Two-sided Dirac bounds for an inner electron in a screened Gd atom

In the continuum in three dimensions (ħ = c = 1, unit mass), the radial Dirac equations are G′ + κG/r = (1 + E − V)F and F′ − κF/r = (1 − E + V)G, with V = −0.467/(r(1 + 0.02r)²). This is a rounded one-electron model for Z = 64, with mc² taken as 511 keV. The less singular solution is taken at r = 0. Bound the lowest level above −1 for κ = −1 (1s1/2), κ = −2 (2p3/2) and κ = 1 (2p1/2). Errors are relative to the binding energy 1 − E.

Bounds are rounded outwards (lower ones down, upper ones up). Errors come from the printed numbers.

Eliminating F shows that Q = ∫[(G′ + κG/r)²/(1 + E − V) + (1 − E + V)G²] dr vanishes on an eigenfunction. Its denominator is positive for E > −1, as V ≤ 0. Completing the square with any guess y(r) for −F/G gives Q ≥ ∫(1 + y²)(L − E)G² dr, where L = V + (1 − y² + y′ − 2κy/r)/(1 + y²). So E ≥ inf L. Since Q falls as E rises, any G with Q < 0 at a trial energy under 1 puts a level below it (Talman's minimax). Averages are taken in G². From a simple start, and with coefficients from convex optimization, each step adds the term that does best and can be rounded and proved in interval arithmetic, with near ties going to the shorter formula. A few of the others, picked by rank, are compared with it, using unrounded and uncertified optima. The tables give L at a few radii, the lower bound's error, and the time to round and prove it. Errors are measured from the middle of a validated node count's interval.

Take κ = −1 (1s1/2). As V ≥ −0.467/r, E ≥ √(1 − 0.467²) ≥ 0.8842 (17%).
1. With y = 0.248, L = V + (0.938496 + 0.496/r)/1.061504 ≥ 0.8841, tightest at r = ∞.
2. Adding 1/(10 + r) removes 94% of the error. That gain would be 99% as large with e^(−0.1r) and 32% with r/√(0.25 + r²). With y = 0.2288 + 0.22/(10 + r), y′ + 2y/r = 0.4576/r + 0.22(20 + r)/(r(10 + r)²) and L ≥ 0.90046, tightest at r ≈ 1.9 and ∞.
3. Adding e^(−0.2r) removes 98% of the error. That gain would be 99.8% as large with r e^(−0.1r) and 43% with r e^(−2r). With y = 0.2277 + 0.337/(10 + r) − 0.013488e^(−0.2r), y′ + 2y/r = 0.4554/r + 0.337(20 + r)/(r(10 + r)²) + 0.0026976(r − 10)e^(−0.2r)/r and L ≥ 0.901414, tightest at r ≈ 1.1 and 4.0.
4. Adding r/√(25 + r²) removes 69% of the error. That gain would be 51% as large with r e^(−r) and 12% with r/(0.25 + r²). With y = 0.2294 + 0.353/(10 + r) − 0.016856e^(−0.2r) − 0.002099r/√(25 + r²), y′ + 2y/r = 0.4588/r + 0.353(20 + r)/(r(10 + r)²) + 0.0033712(r − 10)e^(−0.2r)/r − 0.002099(75 + 2r²)/(25 + r²)^(3/2) and L ≥ 0.9014246, tightest at r ≈ 1.5 and 4.9.
A node count gives 0.90142938 < E < 0.90142939.
step | L(0.4) | L(1.3) | L(2.6) | L(4.8) | L(9) | error | time
1 | 0.9032 | 0.9023 | 0.9015 | 0.9005 | 0.8988 | 18% | 10 ms
2 | 0.90772 | 0.90078 | 0.90064 | 0.90180 | 0.90341 | 0.98% | 70 ms
3 | 0.901501 | 0.901416 | 0.901421 | 0.901419 | 0.901609 | 0.016% | 0.2 s
4 | 0.9014311 | 0.9014248 | 0.9014271 | 0.9014250 | 0.9015241 | 0.0049% | 0.3 s
G = r e^(−0.52r) has ⟨V⟩ ≈ −0.225628 and ⟨0.52²/(1.9025 − V)⟩ ≈ 0.128086, whose sum is below −0.0975, so E ≤ 0.9025 (1.1%). G = r^0.88 e^(−0.462r) has ⟨V⟩ ≈ −0.228007675 and ⟨(0.12/r + 0.462)²/(1.9014304 − V)⟩ ≈ 0.129438047, whose sum is below −0.0985696, so E ≤ 0.9014304 (0.0010%). The Schrödinger equation gives about 0.90801, rest mass included, which these bounds exclude even without the node count.

Take κ = −2 (2p3/2). As V ≥ −0.467/r, E ≥ √(1 − (0.467/2)²) ≥ 0.9723 (105%).
1. With y = 0.12, L = V + (0.9856 + 0.48/r)/1.0144 ≥ 0.9716, tightest at r = ∞.
2. Adding r/(50 + r) removes 99.9% of the error. That gain would be 99.6% as large with e^(−0.02r). With y = 0.11839 − 0.046r/(50 + r), y′ + 4y/r = 0.47356/r − 0.092(125 + 2r)/(50 + r)² and L ≥ 0.986468, tightest at r ≈ 10.
3. Adding r e^(−0.05r) removes 99% of the error. That gain would be 99.8% as large with e^(−0.02r). With y = 0.118387 − 0.04219r/(50 + r) − 0.0000989r e^(−0.05r), y′ + 4y/r = 0.473548/r − 0.08438(125 + 2r)/(50 + r)² + 0.000004945(r − 100)e^(−0.05r) and L ≥ 0.98648993, tightest at r ≈ 6.2 and 16.
A node count gives 0.986490152 < E < 0.986490153.
step | L(3) | L(6.2) | L(11) | L(17) | L(30) | error | time
1 | 0.9908 | 0.9883 | 0.9861 | 0.9841 | 0.9813 | 110% | 10 ms
2 | 0.986530 | 0.986486 | 0.986469 | 0.986501 | 0.986661 | 0.16% | 90 ms
3 | 0.98649044 | 0.98648995 | 0.98649003 | 0.98648994 | 0.98649620 | 0.0016% | 0.1 s
G = r² e^(−0.22r) has ⟨V⟩ ≈ −0.03738902 and ⟨0.22²/(1.98653 − V)⟩ ≈ 0.02391848, whose sum is below −0.01347, so E ≤ 0.98653 (0.29%). G = r^1.88 e^(−0.21r) has ⟨V⟩ ≈ −0.038166586 and ⟨(0.12/r + 0.21)²/(1.9864949 − V)⟩ ≈ 0.024661397, whose sum is below −0.0135051, so E ≤ 0.9864949 (0.035%).

Take κ = 1 (2p1/2).
1. With y = 0.097 − 1.3/(0.5 + r), y′ − 2y/r = −0.194/r + 5.2(1 + 3r)/(r(1 + 2r)²) and L ≥ 0.9813, tightest at r ≈ 5.7 and ∞.
2. Adding 1/(20 + r) removes 94% of the error. That gain would be 98% as large with r/(50 + r). With y = 0.087 − 1.58/(0.5 + r) + 1.04/(20 + r), y′ − 2y/r = −0.174/r + 6.32(1 + 3r)/(r(1 + 2r)²) − 1.04(40 + 3r)/(r(20 + r)²) and L ≥ 0.98483, tightest at r ≈ 11.
3. Adding r/√(0.25 + r²) removes 57% of the error. That gain would be 88% as large with r e^(−2r). With y = −0.54 − 1.56/(0.5 + r) + 0.974/(20 + r) + 0.627r/√(0.25 + r²), y′ − 2y/r = 1.08/r + 6.24(1 + 3r)/(r(1 + 2r)²) − 0.974(40 + 3r)/(r(20 + r)²) − 1.254(1 + 8r²)/(1 + 4r²)^(3/2) and L ≥ 0.984963, tightest at r ≈ 2.7 and 9.1.
A node count gives 0.9850613 < E < 0.9850614.
step | L(2) | L(5.5) | L(9.6) | L(16) | L(30) | error | time
1 | 1.0158 | 0.9814 | 0.9831 | 0.9851 | 0.9858 | 25% | 0.1 s
2 | 0.98681 | 0.98493 | 0.98484 | 0.98492 | 0.98522 | 1.5% | 0.2 s
3 | 0.985267 | 0.985044 | 0.984965 | 0.985127 | 0.985451 | 0.66% | 0.4 s
G = r² e^(−0.24r) has ⟨V⟩ ≈ −0.0417621 and ⟨(3/r − 0.24)²/(1.9853 − V)⟩ ≈ 0.0270614, whose sum is below −0.0147, so E ≤ 0.9853 (1.6%). G = r^1.68 e^(−0.207r) has ⟨V⟩ ≈ −0.04327870 and ⟨(2.68/r − 0.207)²/(1.985074 − V)⟩ ≈ 0.02835234, whose sum is below −0.014926, so E ≤ 0.985074 (0.085%).

Without the node counts, the best bounds above put E(−2) − E(−1) between 43.4654 and 43.4710 keV, and E(1) − E(−2) between −0.783 and −0.723 keV, which fixes the sign of this spin–orbit splitting.